Two proposed lower bounds for Fl⁵⁴⁺

In atomic units and in the continuum, 60 electrons around a fixed charge 114 have H = Σ (pᵢ²/2 − 114/rᵢ) + Σ 1/rᵢⱼ, with 1770 pairs. E is the lowest energy.
Test these claims.
(a) The shells hold 2, 8, 18, 32. Each electron is screened by those in lower shells and by half of the others in its own, so E ≥ −2·113.5²/2 − 8·108.5²/8 − 18·95.5²/18 − 32·70.5²/32.
(b) Bazley's projection gives a pair a repulsion of at least 1824/35, from ⟨r₁₂⟩ = 35/1824. With 1770 pairs added to the bare shells, E ≥ −6498·(2 + 8/4 + 18/9 + 32/16) + 1770·1824/35.

Final and intermediate bounds are rounded outwards (lower ones down, upper ones up) unless marked otherwise. The gap comes from the printed bounds.

1. A trial state. For this bound, take the filling 1s² 2p⁶ 2s² 3d¹⁰ 3s² 3p⁶ 4f¹⁴ 4s² 4p⁶ 4d¹⁰, which needn't be the atom's own. Average over determinants and drop exchange. By Newton's theorem each pair repels by at most ⟨1/r⟩ of its later member, so each subshell sees a point charge Z* and can be hydrogenic. Within a nodeless one there is a further factor 1 − C(4n, 2n)/16ⁿ, at most 5/8 for 1s, 0.73 for 2p, 0.78 for 3d and 0.81 for 4f. Some combination of hydrogenic 3d and 4d is orthogonal to the 3d already chosen, and serves as 4d with energy at most −Z*²/32; likewise for 2s, 3s, 3p, 4s and 4p.
1s²: Z* = 114 − 5/16 = 113.6875, energy −2·113.6875²/2 ≤ −12924
2p⁶: Z* = 114 − 2 − 2.5·0.73 = 110.175, energy −6·110.175²/8 ≤ −9103
2s²: Z* = 114 − 8 − 0.5 = 105.5, energy −2·105.5²/8 ≤ −2782
3d¹⁰: Z* = 114 − 10 − 4.5·0.78 = 100.49, energy −10·100.49²/18 ≤ −5610
3s²: Z* = 114 − 20 − 0.5 = 93.5, energy −2·93.5²/18 ≤ −971
3p⁶: Z* = 114 − 22 − 2.5 = 89.5, energy −6·89.5²/18 ≤ −2670
4f¹⁴: Z* = 114 − 28 − 6.5·0.81 = 80.735, energy −14·80.735²/32 ≤ −2851
4s²: Z* = 114 − 42 − 0.5 = 71.5, energy −2·71.5²/32 ≤ −319
4p⁶: Z* = 114 − 44 − 2.5 = 67.5, energy −6·67.5²/32 ≤ −854
4d¹⁰: Z* = 114 − 50 − 4.5 = 59.5, energy −10·59.5²/32 ≤ −1106
The sum gives E ≤ −39190.

2. A bound that holds. Without repulsion the levels −6498/n² fill as 2, 8, 18, 32, so E ≥ −6498·(2 + 8/4 + 18/9 + 32/16) ≥ −51990.

3. The claims.
(a) comes to −38750 (rounded down), and is false: the trial state lies at least 440 below it. Newton's theorem makes that the most screening, not the least, so the number is an upper bound.
(b) comes to 40250 (rounded down), and is false: the trial state lies at least 79440 below it. The projection only counts pairs with both electrons in 1s, and at most one of the 1770 is there.

Result: −51990 ≤ E ≤ −39190. The gap is 32.7% of the trial state's total binding, 39190.